Spectral gap of a quantum graph with 14 vertices and 20 wires

The wires are AC, AG, BD, BL, CM, DF, DK, EI, EL, FG, FH, GN, HJ, HK, JL of length 1; AB, CE, FI, HL, IK of length 3. The Hamiltonian is −d²/dx², with ψ continuous and outgoing slopes that add up to zero at each vertex, so λ₁ = 0. Bound the gap λ₂. How far does it rise when two vertices are merged?

Bounds are rounded outwards (lower ones down, upper ones up). Percentages and ratios come from the printed bounds.

Cutting CM or GN disconnects the graph, so rearrangement compares it only with an interval of the same length 30 (Nicaise): λ₂ ≥ π²/900 ≥ 0.0109.

From above, take ψ linear on each wire, with A = 7, B = −1, C = 10, D = −2, E = −1, F = −1, G = 4, H = −4, I = −3, J = −4, K = −4, L = −3, M = 11, N = 4.

wire | ℓ | ∫ψ′² | ∫ψ | ∫ψ²
AB | 3 | 64/3 | 9 | 43
AC | 1 | 9 | 17/2 | 73
AG | 1 | 9 | 11/2 | 31
BD | 1 | 1 | −3/2 | 7/3
BL | 1 | 4 | −2 | 13/3
CE | 3 | 121/3 | 27/2 | 91
CM | 1 | 1 | 21/2 | 331/3
DF | 1 | 1 | −3/2 | 7/3
DK | 1 | 4 | −3 | 28/3
EI | 1 | 4 | −2 | 13/3
EL | 1 | 4 | −2 | 13/3
FG | 1 | 25 | 3/2 | 13/3
FH | 1 | 9 | −5/2 | 7
FI | 3 | 4/3 | −6 | 13
GN | 1 | 0 | 4 | 16
HJ | 1 | 0 | −4 | 16
HK | 1 | 0 | −4 | 16
HL | 3 | 1/3 | −21/2 | 37
IK | 3 | 1/3 | −21/2 | 37
JL | 1 | 1 | −7/2 | 37/3
all | 30 | 407/3 | −1/2 | 534

With its mean removed, λ₂ ≤ (407/3)/(534 − (−1/2)²/30) = 16280/64079 ≤ 0.2541.

On all such functions, ∫ψ′² − 0.24∫ψ² has the diagonal (1.933, 1.933, 1.933, 2.76, 1.933, 2.853, 2.76, 2.853, 1.107, 1.84, 1.933, 2.853, 0.92, 0.92) and the off-diagonals −1.04 for ℓ = 1 and −0.4533 for ℓ = 3. Of its pivots 1.93, 1.83, 1.34, 2.15, 1.78, 2.35, 1.31, 2.20, 0.263, 1.25, −3.67, 4.31, 0.089, 0.189, one is negative, so these functions' gap exceeds 0.24. The rest of a general ψ vanishes at the vertices, adds its energy without a cross term, and costs at least π²/9. By Cauchy–Schwarz, 1/λ₂ ≤ 1/0.24 + 9/π², so λ₂ ≥ 0.1969. Dividing the wires into equal elements, the same two arguments give:

length | nodes | lower | upper | width/upper | time
1 | 24 | 0.2298 | 0.2354 | 2.4% | 3 ms
1/2 | 54 | 0.2306 | 0.2320 | 0.60% | 5 ms
1/4 | 114 | 0.23080 | 0.23115 | 0.15% | 10 ms
1/8 | 234 | 0.230854 | 0.230939 | 0.037% | 40 ms

On a wire of length ℓ, a solution of energy k² is fixed by its end values, which allows an exact count. The number of levels below k² is Σ⌊kℓ/π⌋ plus the number of negative Gaussian pivots of the vertex matrix with diagonal Σ cot kℓ and off-diagonals −1/sin kℓ.

Here every kℓ is below π, so only the pivots count.

k | pivots, A to N | count
0.48048 | 3.97, 3.71, 2.71, 4.46, 3.59, 4.83, 2.60, 4.47, 0.254, 2.20, −25.1, 7.65, 0.111, 0.00061 | 1
0.48049 | 3.97, 3.71, 2.71, 4.46, 3.59, 4.83, 2.60, 4.47, 0.254, 2.20, −25.1, 7.65, 0.111, −0.00010 | 2

The count alone gives 0.2308610 ≤ λ₂ ≤ 0.2308707, and its lower bound is 21 times the first one.

Merging is one constraint, so the new gap lies between λ₂ and λ₃. The same count gives λ₃ ≤ 0.3847, and is repeated for seven of the 91 pairs, starting where the trial ψ differs most.

merged | trial ψ at its vertices | new λ₂ ≥ | new λ₂ ≤ | change of midpoint
H with M | −4, 11 | 0.34370 | 0.34371 | +49%
E with M | −1, 11 | 0.32143 | 0.32144 | +39%
A with F | 7, −1 | 0.36540 | 0.36541 | +58%
C with G | 10, 4 | 0.25760 | 0.25761 | +12%
A with N | 7, 4 | 0.23712 | 0.23713 | +2.7%
D with J | −2, −4 | 0.23214 | 0.23215 | +0.55%
H with L | −4, −3 | 0.23387 | 0.23388 | +1.3%

Among these, the largest rise is 58%, for A with F.